Stacking of close-packed layers, with J₁, J₂ and J₃

An infinite stack of close-packed layers has each layer in position A, B or C, unlike the one below. Let σᵢ = +1 if the step to layer i is A→B, B→C or C→A, and −1 otherwise. The energy is the sum over i of w = −J₁σᵢ₋₁σᵢ − J₂σᵢ₋₂σᵢ − J₃σᵢ₋₃σᵢ. Bound the least energy per layer, E₀, over all sequences, for (J₁, J₂, J₃) = (−1, −1, −2), (−1, −2, 1) and (−1, −1, 1).

Call a layer h if its two neighbours have the same position, and c otherwise. Then σ changes sign exactly at the h layers, so the letters fix every term. A sequence is a walk v → v′ on 4 states, the last two symbols, and w(x) is the cost of appending x. For any function u, u(v′) − u(v) telescopes, so E₀ ≥ min [w + u(v′) − u(v)] over all steps. Any cycle's mean cost is an upper bound, and the best u reaches the minimum mean cycle.

For (−1, −1, −2), no step is cheaper than appending h to cc, so E₀ ≥ −1 − 1 − 2 = −4.

v | w(c) | w(h)
cc | 4 | −4
ch | −2 | 2
hc | 0 | 0
hh | 2 | −2

Write the state as ab, with c = +1 and h = −1. A linear program finds the best polynomial u of each degree.
Degree 1, 2 coefficients: u = −a − b gives E₀ ≥ −2. Then no excess Δ = w + u(v′) − u(v) + 2 is negative:

v | u | Δ(c) | Δ(h)
cc | −2 | 6 | 0
ch | 0 | 0 | 6
hc | 0 | 0 | 2
hh | 2 | 2 | 0

Δ vanishes along hh → hh, which repeats (h), the polytype 2H with layers AB, so E₀ = J₁ − J₂ + J₃ = −2. The only other such cycle, (cch) = 6H, shares no state with it, so there is no residual entropy. Now vary J₃ alone. As E₀ is concave, certificates at the crossings and limits (not shown) prove the whole table.

a ground state | E₀ | range
(h) = 2H | J₃ | J₃ ≤ −1
(ch) = 4H | −1 | −1 ≤ J₃ ≤ 1/3
(chh) = 9R | (−2 − 3J₃)/3 | J₃ ≥ 1/3

For (−1, −2, 1), no step is cheaper than appending h to hc, so E₀ ≥ −1 − 2 − 1 = −4.

v | w(c) | w(h)
cc | 2 | −2
ch | 0 | 0
hc | 4 | −4
hh | −2 | 2

Degree 1, 2 coefficients: u = a gives E₀ ≥ −2. Then no excess Δ = w + u(v′) − u(v) + 2 is negative:

v | u | Δ(c) | Δ(h)
cc | 1 | 4 | 0
ch | 1 | 0 | 0
hc | −1 | 8 | 0
hh | −1 | 0 | 4

Δ vanishes along ch → hc → ch, which repeats (ch), the polytype 4H with layers ABCB, so E₀ = J₂ = −2. Other cycles, such as (chh) = 9R, have no excess either. In all, 4 steps on 3 states lie on such cycles. The largest eigenvalue of their adjacency matrix is the root 1.3247 of x³ − x − 1, whose logarithm, 0.281, is the residual entropy per layer. Now vary J₂ alone.

a ground state | E₀ | range
(ch) = 4H | J₂ | J₂ ≤ −2
(chh) = 9R | (J₂ − 4)/3 | −2 ≤ J₂ ≤ 1
(c) = 3C | −J₂ | J₂ ≥ 1

For (−1, −1, 1), no step is cheaper than appending h to hc, so E₀ ≥ −1 − 1 − 1 = −3.

v | w(c) | w(h)
cc | 1 | −1
ch | 1 | −1
hc | 3 | −3
hh | −1 | 1

Degree 1, 2 coefficients: u = (a − b)/3 gives E₀ ≥ −5/3. Then no excess Δ = w + u(v′) − u(v) + 5/3 is negative:

v | u | Δ(c) | Δ(h)
cc | 0 | 8/3 | 4/3
ch | 2/3 | 4/3 | 0
hc | −2/3 | 16/3 | 0
hh | 0 | 0 | 8/3

Δ vanishes along hh → hc → ch → hh, which repeats (chh), the polytype 9R with layers ABCBCACAB, so E₀ = (J₁ + J₂ − 3J₃)/3 = −5/3. No other cycle ties. A cheapest fault, …(chh) chchh (chh)…, pays 4/3 on ch → hc. Now vary J₃ alone.

a ground state | E₀ | range
(h) = 2H | J₃ | J₃ ≤ −1
(ch) = 4H | −1 | −1 ≤ J₃ ≤ 1/3
(chh) = 9R | (−2 − 3J₃)/3 | J₃ ≥ 1/3